Cutting a Möbius ladder with 5 rungs into fragments: lower bounds in the attractive Hubbard model

The 10 sites have one orbital each, and the 15 bonds are 1–2–…–10, 1–6, 1–10, 2–7, 3–8, 4–9 and 5–10. The Hamiltonian is H = −Σ tᵢⱼhᵢⱼ + U Σ nᵢ↑nᵢ↓, where hᵢⱼ = Σσ (c†ᵢσ cⱼσ + h.c.) hops along a bond. The hopping tᵢⱼ is 0.5 on 1–2, 1–10, 2–3, 3–4, 4–5, 5–6, 6–7, 7–8, 8–9 and 9–10, and 1 on the other bonds, with U = −6.

We bound E₀, the lowest energy of this finite lattice model with five electrons, using interacting pieces of at most six sites.

Bounds are rounded outwards (lower ones down, upper ones up). Gaps and percentages come from the printed numbers.

From above, the best determinant found gives −14.716 and a Lanczos vector of spin 1/2 over 5400 determinants gives E₀ ≤ −15.543, with a hopping energy of −5.12. For a lower bound, put xᵢ = nᵢ − 1 and qᵢ = xᵢ²/2. Since Σxᵢ = −5, the on-site terms equal −6Σqᵢ + 15, and any multiple μ(Σxᵢ + 5) can be subtracted. If H is cut into pieces, E₀ is at least the sum of their lowest eigenvalues, each taken over all electron numbers N and spins S (Anderson's bound).

Start with the squares. Each term is shared equally among those of the five pieces that contain it. Here μ = −0.6, which leaves a constant of 18. Like pieces share a row.

piece | how many | N, S | energy ≥
−0.5(h₁₂ + h₁₆ + h₂₇ + h₆₇) − 3(q₁ + q₂ + q₆ + q₇) + 0.3(x₁ + x₂ + x₆ + x₇) | 5 | 2, 0 | −7.246

So E₀ ≥ 18 − 5×7.246 = −18.230.

The next table tunes the shares, then adds a free-electron piece that spans the whole graph (its minimum is −Σ|one-electron levels|), and then lets overlapping pieces trade terms Sᵢ·Sⱼ, xᵢxⱼ and longer hops that cancel in the sum. Each entry has its own tuned μ.

pieces | how many | sites in each | equal | tuned | free piece | trades | gap/hopping energy | seconds
bonds | 15 | 2 | −22.22 | −20.01 | −19.77 | −19.77 | 83% | 0.2
stars (a site and its neighbours) | 10 | 4 | −20.96 | −18.04 | −18.04 | −17.85 | 45% | 0.4
connected triples | 30 | 3 | −21.17 | −18.67 | −18.66 | −18.41 | 56% | 0.5
squares | 5 | 4 | −18.23 | −18.23 | −18.23 | −18.23 | 52% | 0.3
connected sets of four | 55 | 4 | −20.90 | −18.04 | −18.04 | −17.80 | 44% | 2.5
fused squares (joined in pairs where they share a bond) | 5 | 6 | −17.59 | −17.37 | −17.37 | −17.36 | 35% | 5.4
bonds with all their neighbours | 15 | 6 | −18.30 | −17.37 | −17.37 | −17.36 | 35% | 17

For the bonds with all their neighbours, the three steps remove 34%, 0% and 0.4% of the equal shares' gap.

Here is a whole certificate on the fused squares, with the shares from the column “tuned” rounded. Here μ = −0.35, which leaves a constant of 16.75. Copies are images under the symmetries of H. A piece's slack is its mean in the symmetry-averaged trial state less its bound.

piece | copies | N, S | energy ≥ | slack
−0.25(h₁₂ + h₂₃ + h₆₇ + h₇₈) − 0.1(h₁₆ + h₃₈) − 0.8h₂₇ − 0.45(q₁ + q₃ + q₆ + q₈) − 5.1(q₂ + q₇) + 0.05(x₁ + x₃ + x₆ + x₈) + 0.25(x₂ + x₇) | 5 | 2, 0 | −6.831 | 0.372

So E₀ ≥ 16.75 − 5×6.831 = −17.405. The best entry in the table of all the cuts gives −17.36 ≤ E₀ ≤ −15.543.